Two-electron density-matrix bounds for sextet FeS⁺ at 3.5 Å, (11e, 9o)

The bond is stretched from 2.03 to 3.5 Å. H is the Coulomb Hamiltonian of 11 electrons in the 9 natural orbitals of a ⁶A₁ CASSCF/cc-pVDZ solution, with 15 inner orbitals (9 a₁, 3 b₁, 3 b₂) kept full. This finite model is defined by its integrals in double precision, and its lower bounds say nothing about the continuum.

Orbitals (C2v labels; main atomic weights):
1 (a₂): Fe 3dδ
2 (a₁): S 3pσ
3 (b₁), 4 (b₂): π; Fe 3d 50%, S 3p 50%
5 (a₁): Fe 4sσ
6 (a₁): Fe 3dσ
7 (a₁): Fe 3dδ
8 (b₁), 9 (b₂): π*; S 3p 51%, Fe 3d 49%

The determinant Φ with occupations |221211110⟩ and unpaired spins up lies at −1659.3825 hartree. E is H's lowest sextet eigenvalue, in millihartree (mEh) from there, and −E will be called the correlation energy. How closely does each positivity condition bound E, and what does it forbid?

Energy bounds are rounded outwards (lower ones down, upper ones up). The gaps and percentages that follow come from the printed numbers, and are rounded down where marked ≥.

⟨H⟩ is linear in the one- and two-electron density matrices (the moments), so its minimum under conditions that every state obeys is a lower bound, here certified in interval arithmetic. The minimizing moments are called the optimum. With annihilators a, occupations n = a†a and their total N, ⟨B†B⟩ ≥ 0 for any linear combination B of monomials aa (D), a†a† (Q) or a†a (G). For aaa (T1) or a†aa (T2), the three-electron terms cancel in ⟨B†B + BB†⟩ ≥ 0. T2′ is ⟨B†B + CC†⟩ ≥ 0, where C is of type a†aa and B adds single annihilators to it. The moments are averaged over the sextet (Ψ's below, too), and obey the sum rules ⟨S²⟩ = 35/4 and ⟨X(N − 11)⟩ = 0 for X = 1 or a†a. So the 11 electrons form 27/2 singlet and 83/2 triplet pairs, and the 7 holes 7/2 and 35/2. The 498 distinct moments fill blocks of these sizes.
operators | A₁ | A₂ | B₁ | B₂
D, Q, spin 0 | 17 | 8 | 10 | 10
D, Q, spin 1 | 8 | 8 | 10 | 10
G, spin 0 | 25 | 16 | 20 | 20
G, spin 1 | 25 | 16 | 20 | 20
T1, spin 1/2 | 64 | 56 | 60 | 60
T1, spin 3/2 | 16 | 24 | 22 | 22
T2, spin 1/2 | 196 | 169 | 182 | 182
T2, spin 3/2 | 80 | 80 | 82 | 82

H couples Φ by V = 62 mEh to a function with occupations |221111111⟩ that lies Δ = 112 above it, so those two alone reach about Δ/2 − √(V² + Δ²/4) = −28. Full CI (192 ⁶A₁ functions) gives a state Ψ with the leading weights |221111111⟩ 0.289, |221211110⟩ 0.182, |222111101⟩ 0.182, |220111121⟩ 0.173, |221011112⟩ 0.173, |211121111⟩ 0.00056 and occupations 2.000, 1.999, 1.009, 1.009, 1.001, 1.000, 1.000, 0.991, 0.991. With such a weight, Φ may lie well above the Hartree–Fock determinant, which would make relative gaps look smaller. Another sextet lies only about 5.8 mEh higher, so an optimum may resemble a mixture of states more than Ψ. Ψ proves E ≤ −339.28 and is numerically exact, so a lower bound's gap to that is its own slack. Among cheaper upper bounds, CISD (72 functions) gives −339.27 and CISDT (158 functions) gives −339.28, with excitations counted by orbital occupations.

In the ladder, Pauli caps each spin orbital at one electron. An eigenvalue is the least value of a condition's mean square over B with coefficients of norm 1, and the last column has those below −10⁻⁵ of the next two conditions, at each optimum.
conditions | E ≥ | gap | gap over −E | seconds | eigenvalues
D | −11554 | 11214.72 | 3305% | 0.1 | Q −4.5, G −17
D+Pauli | −11495 | 11155.72 | 3288% | 0.09 | Q −1.0, G −7.7
DQ | −3386 | 3046.72 | 898% | 0.1 | G −2.3, T1 −0.50
DG | −454.9 | 115.62 | 34% | 0.2 | Q −0.35, T1 −0.18
DQG | −371.1 | 31.82 | 9.4% | 0.2 | T1 −0.20, T2 −0.31
DQG+T1 | −369.7 | 30.42 | 9.0% | 0.5 | T2 −0.084, T2′ −0.12
DQG+T2 | −355.13 | 15.85 | 4.7% | 4.3 | T1 −0.0011, T2′ −0.0010
DQG+T1+T2 | −355.10 | 15.82 | 4.7% | 4.9 | T2′ −0.00097
DQG+T1+T2′ | −354.93 | 15.65 | 4.6% | 5.1 | –

D alone lets orbital 6 [Fe 3dσ] hold 5.37 electrons, and Pauli closes 0.5% of the D gap.

The D+Pauli optimum violates Q, for example on orbital 6 [Fe 3dσ]. For B = a†₆↑a†₆↓, B†B = (1−n₆↑)(1−n₆↓) = 1 − n₆↑ − n₆↓ + n₆↑n₆↓ has the rounded mean 0.000 in Ψ, but −0.960 in that optimum. In all, Q closes 73% of the D+Pauli gap. Imposing this inequality alone gains next to nothing.

The DQ optimum violates G, for example on orbitals 2 [S 3pσ] and 7 [Fe 3dδ]. For B = a†₇↑a₂↑, B†B = n₂↑(1−n₇↑) = n₂↑ − n₂↑n₇↑ has the mean 0.500 in Ψ, but −1.298 in that optimum. In all, G closes 99% of the DQ gap. Imposing this inequality alone gains next to nothing. All of G on these 2 orbitals gives E ≥ −3381, or 0.2% of the gain from G.

The DG optimum violates Q, for example on orbitals 3 [π] and 8 [π*]. Take B₁ = a†₈↑a†₈↓ and B₂ = a†₃↑a†₃↓.
rounded mean of | Ψ | DG
B₁†B₁ = (1−n₈↑)(1−n₈↓) = 1 − n₈↑ − n₈↓ + n₈↑n₈↓ | 0.1821 | 0.2118
B₂†B₂ = (1−n₃↑)(1−n₃↓) = 1 − n₃↑ − n₃↓ + n₃↑n₃↓ | 0.1732 | 0.1989
B₁†B₂ = a₈↓a₈↑a†₃↑a†₃↓ = a†₃↑a†₃↓a₈↓a₈↑ | −0.1776 | −0.3447
For B = B₁ + B₂, the last column gives ⟨B†B⟩ = 0.2118 + 0.1989 − 2×0.3447 = −0.2787, against 0.0001 in Ψ. In all, Q closes 72% of the DG gap. Imposing this 2×2 block alone gains next to nothing. All of Q on these 2 orbitals gives E ≥ −445.5, or 11% of the gain from Q.

The DQG optimum violates T1, for example on orbitals 3 [π], 5 [Fe 4sσ] and 8 [π*]. Take B₁ = a₈↓a₅↑a₃↑ and B₂ = a₈↑a₅↓a₃↑ (braces are anticommutators).
rounded mean of | Ψ | DQG
{B₁†, B₁} = n₃↑n₅↑n₈↓ + (1−n₃↑)(1−n₅↑)(1−n₈↓) = 1 − n₃↑ − n₅↑ − n₈↓ + n₃↑n₅↑ + n₃↑n₈↓ + n₅↑n₈↓ | 0.107 | 0.086
{B₂†, B₂} = n₃↑n₅↓n₈↑ + (1−n₃↑)(1−n₅↓)(1−n₈↑) | 0.158 | −0.014
{B₁†, B₂} = [n₃↑ + (1−n₃↑)]a†₅↑a†₈↓a₈↑a₅↓ = a†₅↑a†₈↓a₈↑a₅↓ | 0.057 | 0.147
The last column's −0.014 for B₂ is already impossible, and the cross term makes it worse. For B = B₁ − B₂, ⟨B†B + BB†⟩ = 0.086 − 0.014 − 2×0.147 = −0.222, against 0.151 in Ψ. In all, T1 closes 4.4% of the DQG gap. Imposing this 2×2 block alone gains next to nothing. All of T1 on these 3 orbitals gains next to nothing.

The DQG optimum violates T2, for example on orbitals 3 [π], 5 [Fe 4sσ] and 8 [π*]. Take B₁ = a†₅↓a₈↓a₃↑ and B₂ = a†₅↑a₈↑a₃↑.
rounded mean of | Ψ | DQG
{B₁†, B₁} = n₃↑(1−n₅↓)n₈↓ + (1−n₃↑)n₅↓(1−n₈↓) = n₅↓ − n₃↑n₅↓ + n₃↑n₈↓ − n₅↓n₈↓ | 0.107 | 0.086
{B₂†, B₂} = n₃↑(1−n₅↑)n₈↑ + (1−n₃↑)n₅↑(1−n₈↑) | 0.158 | −0.013
{B₁†, B₂} = −[n₃↑ + (1−n₃↑)]a†₅↑a†₈↓a₈↑a₅↓ = −a†₅↑a†₈↓a₈↑a₅↓ | −0.057 | −0.147
The last column's −0.013 for B₂ is already impossible, and the cross term makes it worse. For B = B₁ + B₂, ⟨B†B + BB†⟩ = 0.086 − 0.013 − 2×0.147 = −0.221, against 0.151 in Ψ. In all, T2 closes 50% of the DQG gap. Imposing this 2×2 block alone gains next to nothing. All of T2 on these 3 orbitals gains next to nothing.

The DQG+T1 optimum violates T2, for example on orbitals 2 [S 3pσ], 5 [Fe 4sσ] and 7 [Fe 3dδ]. Take B₁ = a†₅↓a₇↓a₇↑ and B₂ = a†₂↓a₇↓a₇↑.
rounded mean of | Ψ | DQG+T1
{B₁†, B₁} = (1−n₅↓)n₇↑n₇↓ + n₅↓(1−n₇↑)(1−n₇↓) = n₅↓ − n₅↓n₇↑ − n₅↓n₇↓ + n₇↑n₇↓ | 0.0000 | 0.0982
{B₂†, B₂} = (1−n₂↓)n₇↑n₇↓ + n₂↓(1−n₇↑)(1−n₇↓) | 0.0000 | 0.0002
{B₁†, B₂} = −[n₇↑n₇↓ − (1−n₇↑)(1−n₇↓)]a†₂↓a₅↓ = (1 − n₇↑ − n₇↓)a†₂↓a₅↓ | 0.0000 | −0.0092
In the last column the cross term's size exceeds the Cauchy–Schwarz limit √(0.0982×0.0002) = 0.0044. For B = B₁ + 7B₂, ⟨B†B + BB†⟩ = 0.0982 + 49×0.0002 − 14×0.0092 = −0.0208, against 0.0000 in Ψ. In all, T2 closes 48% of the DQG+T1 gap. Imposing this 2×2 block alone gains next to nothing. All of T2 on these 3 orbitals gains next to nothing.

T2′ closes 1.1% of the DQG+T1+T2 gap. Its eigenvalue −0.00097 at that optimum belongs to B = 0.25 a†₈↑a₇↑a₁↑ + 0.25 a†₃↑a₇↑a₁↑ − 0.24 n₆↑a₄↑ + 0.22 a₉↑ + 0.22 n₆↑a₉↑ + …

The optima's moments, here and above, are uncertified. In this selection, n with no arrow counts both spins, and S is an orbital's spin.
rounded mean of | Ψ | DQG+T1+T2′ | DQG+T1 | DQG | DQ
n₁ | 2.000 | 1.262 | 1.227 | 1.224 | 2.000
n₂ | 1.999 | 1.998 | 1.995 | 1.998 | 1.018
n₃, n₄ | 1.009 | 1.105 | 1.112 | 1.123 | 1.104
n₅ | 1.001 | 1.003 | 1.004 | 1.003 | 1.473
n₆ | 1.000 | 1.169 | 1.185 | 1.185 | 1.010
n₇ | 1.000 | 1.197 | 1.200 | 1.203 | 1.086
n₈, n₉ | 0.991 | 1.080 | 1.083 | 1.071 | 1.103
a†₈↑a†₈↓a₃↓a₃↑ | −0.178 | −0.157 | −0.157 | −0.279 | −0.083
S₆·S₇ | 0.250 | 0.166 | 0.170 | 0.169 | 0.002
S₅·S₆ | 0.249 | 0.207 | 0.189 | 0.203 | 0.771

So −354.93 ≤ E ≤ −339.28. CISD provably holds at least 339.27/371.1 ≥ 91.4% of the correlation energy by DQG, and 339.27/354.93 ≥ 95.5% by DQG+T1+T2′.